Frustrating spins 1/2 on a triply bridged pair of tetrahedra

All 8 sites have spin s = 1/2. H = Σ J Sᵢ·Sⱼ over 15 bonds:
J = 1 on 1–2, 1–3, 1–4, 5–8, 6–8, 7–8
J = −1 on 2–7, 3–6, 4–5
J = x on 2–3, 2–4, 3–4, 5–6, 5–7, 6–7
As x rises from 0, bound the first point x* at which the ground state's total spin changes.

Bounds are rounded outwards (lower ones down, upper ones up), and the intercepts and slopes of the states' lines are rounded up. Percentages come from the printed bounds.

Write H = A + xB. For x ≤ 0, Lieb–Mattis applies to the sublattices {1,8} and {2…7}, of spins 2×1/2 = 1 and 6×1/2 = 3, so S = 2. Let E be the lowest energy with S = 2, and F that of the other 4 sectors. Certified diagonalization (<0.1 s) gives, at x = 0:
S | multiplets | energy ≥ | slope ⟨B⟩ ≤
0 | 14 | −2.342 | −0.180
1 | 28 | −2.528 | −0.009
2 | 20 | −3.093 | 1.499
3 | 7 | −1.251 | 1.501
4 | 1 | 0.749 | 1.501

Split B into solvable pieces, with S(…) summing spins:
  0.5 S(2,3,4)² ≥ 0.5×(1/2)×(3/2) = 0.375; likewise S(5,6,7)²
Subtract the squares' s(s+1) terms, 3×0.75 = 2.25. So B ≥ 2×0.375 − 2.25 = −1.5. By Weyl, F ≥ −2.528 − 1.5x while E's state at x = 0 gives E ≤ −3.092 + 1.499x, so x* ≥ 0.564/2.999 ≥ 0.188.

E and F are concave, so they lie above their chords and below their states' lines ⟨A⟩ + x⟨B⟩. The spin holds while one of E's lines is under F's chords, and has changed once one of F's lines is under E's chords. A coarse scan first finds the spin changed at x = 0.5, so start there.
x = 0.5: E ≥ −2.344 with line −3.091 + 1.496x, and F ≥ −2.713 (S = 0) with line −2.152 − 1.119x.
  −3.092 + 1.499x minus F's chord is −0.564 at 0 and 0.3705 at 0.5, so x* ≥ 0.5×0.564/0.9345 ≥ 0.301.
  −2.152 − 1.119x minus E's chord is 0.941 at 0 and −0.3675 at 0.5, so x* ≤ 0.5×0.941/1.3085 ≤ 0.360.
x = 0.33: E ≥ −2.599 with line −3.092 + 1.498x, and F ≥ −2.538 (S = 0) with line −2.232 − 0.923x.
  [0, 0.33] is safe: at worst, at 0.33, −2.597 < −2.538.
  −3.092 + 1.498x minus F's chord is −0.05966 at 0.33 and 0.37 at 0.5, so x* ≥ 0.33 + 0.17×0.05966/0.42966 ≥ 0.3536.
  −2.232 − 0.923x minus E's chord is 0.06241 at 0.33 and −0.3495 at 0.5, so x* ≤ 0.33 + 0.17×0.06241/0.41191 ≤ 0.3558.
x = 0.357: E ≥ −2.5576 with line −3.0921 + 1.4975x, and F ≥ −2.5626 (S = 0) with line −2.2194 − 0.9612x.
  −3.0921 + 1.4975x minus F's chord is −0.059925 at 0.33 and 0.0051075 at 0.357, so x* ≥ 0.33 + 0.027×0.059925/0.0650325 ≥ 0.3548.
  −2.2194 − 0.9612x minus E's chord is 0.062404 at 0.33 and −0.0049484 at 0.357, so x* ≤ 0.33 + 0.027×0.062404/0.0673524 ≤ 0.3551.

So 0.3548 ≤ x* ≤ 0.3551. The width is 0.085% of the lower end, and Weyl's bound reached 53% of that end. To first order in x, S = 1 would cross at (−2.528 + 3.093)/(1.499 + 0.009) ≈ 0.375. Classical spins start to cant near 0.333. Further diagonalization finds a ground state with S = 0 at x = 0.356, 0.5, 1, 1.5, 2, 3, 5 and 10.